Delsarte–Yudin bounds for 108 particles on the sphere S¹⁷ with the Gaussian core exp(−2r²)

N = 108 classical particles lie on the unit sphere in ℝ¹⁸, and r is the chord between two. The energy E sums exp(−2r²) over all 5778 pairs, and E₀ is its minimum.

Bounds are rounded outwards (lower ones down, upper ones up). Gaps come from the printed bounds.

With t = x·y = 1 − r²/2, a pair has f(t) = exp(4t − 4). The zonal polynomials of S¹⁷ are P₁ = t, P₂ = (18t² − 1)/17, P₃ = (20t³ − 3t)/17, P₄ = (440t⁴ − 120t² + 3)/323, … By the addition theorem, each structure factor S_k = 1 + (1/54) Σ_pairs P_k(t) is a sum of squares. For h = Σ c_k P_k,
E = 5832 c₀ − 54 h(1) + Σ_pairs (f − h) + 54 Σ_(k≥1) c_k S_k,
so E₀ ≥ 5832 c₀ − 54 h(1) if h ≤ f and c₁, c₂, … ≥ 0.

Where should h touch f? The uniform moments are ⟨t^j⟩ = 0, 1/18, 0, 1/120, … If S₁ to S_m vanished, a particle's 107 partners would have Σ t^j = 108⟨t^j⟩ − 1 = −1, 5, −1, −1/10, … up to j = m. Rule m, the Gauss or Radau quadrature for these sums, puts w partners at each root t of a polynomial. As f's derivatives are nonnegative, its Hermite interpolant there is an h ≤ f. Each has c_k ≥ 0, and proves E₀ ≥ 54 Σ w f. The last column is the rule's own 1 + Σ w P_(m+1)(t), which no real configuration can make negative. All entries are calculated from the unrounded t and w.
m | polynomial | t (w) | f(t) | lower bound | S_(m+1)
1 | 107t + 1 | −0.009 (107) | 0.01764 | 101.9 | −5.3
2 | (t + 1)(53t − 2) | −1 (4.85), 0.038 (102.15) | 0.0003355, 0.02130 | 117.5 | −4.5
3 | 89t² + 17t − 4 | −0.328 (33.68), 0.137 (73.32) | 0.004932, 0.03168 | 134.42 | 0.70
At m = 4 the rule needs w = −1.1 at t = −1. Rule 3 has S₅ = 1.4, S₆ = 1.1, S₇ = 0.85, S₈ = 0.98, S₉ = 1.0, and nothing negative up to k = 16, so by duality those degrees add nothing.

For an explicit h of degree 3, round the nodes to −0.35, −0.35, 0.15, 0.15 (doubled where h is tangent). Calculated unrounded and shown to 6 decimals, f's divided differences are
order 0: 0.004517, 0.004517, 0.033373, 0.033373
order 1: 0.018066, 0.057713, 0.133493
order 2: 0.079294, 0.151559
order 3: 0.144531
h = 0.004517 + 0.018066(t + 0.35) + 0.079294(t + 0.35)² + 0.144531(t + 0.35)²(t − 0.15)
= 0.017898 + 0.076101t + 0.158786t² + 0.144531t³
= 0.026719 + 0.097781 P₁ + 0.149964 P₂ + 0.122851 P₃.
Here f − h = (t + 0.35)²(t − 0.15)² f⁽⁴⁾(ξ)/24 ≥ 0, h(1) = 0.39732 and E₀ ≥ 134.3.

The best of 216 numerical descents has, numerically, 108 inequivalent sites, with t from −0.512 to 0.279. Its verified energy gives 134.42 ≤ E₀ ≤ 135.46. Random positions average 163.51, so the correlation energy (the amount that the upper bound saves) is 28.05. Relative to the correlation energy, the gap is 120% at degree 1, 64% at 2 and 3.7% at 3.

Of the remaining gap of 1.04, Σ (f − h) supplies 89.5% (all shares are uncertified, and from unrounded values). Here the trial's pairs are assigned to the relaxed optimum's nearest shell in t:
r | partners, relaxed | partners, trial | share of gap
1.314 | 73.3 | 74.72 | 57.9%
1.630 | 33.7 | 32.28 | 31.6%
The S_k supply 10.5%. Forbidding P_k at degree 3 adds the last column to the relative gap. A 0 means zero within the solvers' tolerance.
k | c_k | relaxed S_k | trial S_k | share of gap | loss
1 | 0.0974 | 0 | 5.4×10⁻⁷ | under 0.1% | 406%
2 | 0.148 | 0 | 0.00088 | 0.7% | 116%
3 | 0.123 | 0 | 0.015 | 9.8% | 60%

No slack term can exceed the gap, so a ground state has S₁ ≤ 1.04/(54c₁) ≤ 0.20, or |Σx| ≤ 4.7.